How a Zeeman field on N4 polarizes the rest of 1,4-dihydropyrrolo[3,2-b]pyrrole

1,4-Dihydropyrrolo[3,2-b]pyrrole, C₆H₆N₂, has the SMILES c1cc2[nH]ccc2[nH]1, whose order numbers its heavy atoms. It is held planar, with these (y, z) in Å and their images under (y, z) → (−y, −z): C1 (−0.04, −2.13), C2 (1.12, −1.38), C3 (0.70, −0.02), N4 (1.14, 1.29). Hydrogens lie on the outer bisectors, with C–H = 1.09 Å and N–H = 1.01 Å. Ĥ is the Coulomb Hamiltonian of 10 π electrons (46 more are frozen) in 8 orbitals: π₁² π₂² π₃² π₄² π₅² of Hartree–Fock (RHF) in cc-pVDZ, and the 3 virtual π combinations closest to the STO-3G space. Its rounded integrals define a finite-basis problem, not the continuum one. Energies are in Eh, with totals counted from E(RHF) = −339.580 Eh. The Fock levels are π₁ −0.586 (20% each on N4 and N8), π₂ −0.509 (34% each on N4 and N8), π₃ −0.366 (26% each on C2 and C6), π₄ −0.299 (24% each on N4 and N8), π₅ −0.250 (25% each on C1 and C5), π₆ 0.263 (26% each on C1 and C5), π₇ 0.365 (20% each on C2 and C6) and π₈ 0.408 (33% each on C3 and C7). Percentages are uncertified weights of orbitals on atoms and, below, of vectors in excitations i → a of the RHF determinant (only the largest are listed).

ψ is the lowest of 600 ¹Ag states (in C₂h), with energy E₀. Let O_b be the π spin S_z on atom b, in Löwdin-orthogonalized projections of the valence STO-3G functions. Adding −εO_a to Ĥ, where a is N4, changes ⟨O_b⟩ by εR_b to first order. Bound R_b, first when b is C5. Bounds are rounded outwards. Widths are taken from the printed bounds; other table entries, intermediate steps and diagnostics use unrounded values.

As an exception, the self-response's ratio to the uncoupled one comes from the printed numbers. Its range is rounded outwards.

R_b = 2⟨f|K⁻¹|g⟩, where K = Ĥ − E₀, and f and g are O_aψ and O_bψ, both triplets. An untimed diagonalization, then verified, supplies ψ and the gap in K ⪰ Δ for each symmetry in which f has a part:
symmetry | states | lowest state | Δ | f consists of | ‖f‖ | ‖g‖ | ⟨f, g⟩
³Ag | 744 | 40% π₅ → π₇ | 0.248 | 41% π₂ → π₆ and 20% π₄ → π₇ | 0.1946 | 0.268 | −0.0153
³Bu | 768 | 78% π₅ → π₆ | 0.195 | 30% π₄ → π₆ and 26% π₂ → π₇ | 0.1989 | 0.2908 | −0.016

For any x and y, with residuals r = f − Kx and s = g − Ky, J = ⟨f, y⟩ + ⟨x, s⟩ is off by ⟨r|K⁻¹|s⟩. As ‖2K⁻¹ − 1/Δ‖ ≤ 1/Δ, R_b lies in 2J + (⟨r, s⟩ ± ‖r‖‖s‖)/Δ, summed over symmetries (Barnsley–Robinson). With x = y = 0 this is (−0.01528 ± 0.1946×0.2680)/0.248 + (−0.01602 ± 0.1989×0.2908)/0.195 ≈ [−0.66, 0.37]. Taking x = f/ω, with f's mean excitation energy ω = 0.419 and 0.401, and y likewise, gives −0.1051 + (−0.0003537 ± 0.04781×0.09354)/0.248 + (−0.002331 ± 0.06316×0.1371)/0.195 ≈ [−0.19, −0.05]. Later rows make J stationary in larger spaces: the span of O_cψ over all atoms c, or excitations of the determinant. Widths are relative to the uncertified R_b = −0.108.
x and y | dimension | ms | 2J | centre shift | ± | R_b | relative width | R_a
x = y = 0 | 0 | 5 | 0 | −0.144 | 0.507 | [−0.66, 0.37] | 954% | [0.00, 0.72]
x ∝ f, y ∝ g | 2 | 6 | −0.105 | −0.013 | 0.062 | [−0.19, −0.05] | 130% | [0.377, 0.438]
span of all O_cψ | 7 | 6 | −0.105 | −0.002 | 0.05 | [−0.16, −0.05] | 102% | [0.387, 0.435]
singles | 15 | 12 | −0.101 | −0.042 | 0.335 | [−0.48, 0.20] | 630% | [0.33, 0.71]
up to doubles | 150 | 12 | −0.097 | −0.044 | 0.293 | [−0.44, 0.16] | 556% | [0.34, 0.67]
up to triples | 600 | 16 | −0.1079 | −0.0009 | 0.0202 | [−0.129, −0.088] | 38% | [0.403, 0.424]
up to quadruples | 1170 | 29 | −0.1077 | −0.0013 | 0.0099 | [−0.119, −0.099] | 19% | [0.4048, 0.4146]
up to quintuples | 1467 | 40 | −0.107902 | −0.000034 | 0.000057 | [−0.10800, −0.10787] | 0.12% | [0.405812, 0.405884]

The 7 vectors made from the correlated ψ give an interval 5.5 times narrower than the 150 excitations of the determinant.

For all atoms, beside the uncertified sum over uncoupled RHF orbitals:
b | bonds from N4 | ⟨f, g⟩ | uncoupled | x ∝ f, y ∝ g | span of all O_cψ | up to quintuples | first of all the trial spaces to fix the sign
N4 | 0 | 0.0775 | 0.186 | [0.377, 0.438] | [0.387, 0.435] | [0.405812, 0.405884] | x ∝ f, y ∝ g
C3 | 1 | −0.0255 | −0.042 | [−0.15, −0.03] | [−0.131, −0.032] | [−0.079993, −0.079897] | x ∝ f, y ∝ g
C5 | 1 | −0.0313 | −0.060 | [−0.19, −0.05] | [−0.16, −0.05] | [−0.10800, −0.10787] | x ∝ f, y ∝ g
C2 | 2 | −0.0031 | −0.007 | [−0.07, 0.04] | [−0.058, 0.025] | [−0.017619, −0.017548] | up to quadruples
C6 | 2 | −0.0130 | −0.048 | [−0.20, −0.08] | [−0.190, −0.108] | [−0.146105, −0.146034] | x ∝ f, y ∝ g
C7 | 2 | −0.0036 | −0.018 | [−0.09, 0.03] | [−0.090, 0.009] | [−0.040414, −0.040318] | up to triples
C1 | 3 | 0.0007 | −0.002 | [−0.05, 0.08] | [−0.04, 0.07] | [0.01271, 0.01283] | up to quadruples
N8 | 3 | −0.0017 | −0.008 | [−0.058, 0.002] | [−0.053, −0.004] | [−0.026754, −0.026683] | span of all O_cψ

Alternation of the sign with the number of bonds provably fails at C2, C6, C7 and C1. The uncoupled estimate has the wrong sign at C1. By the best bounds on R_a, the self-response is 2.18 to 2.19 times the uncoupled one.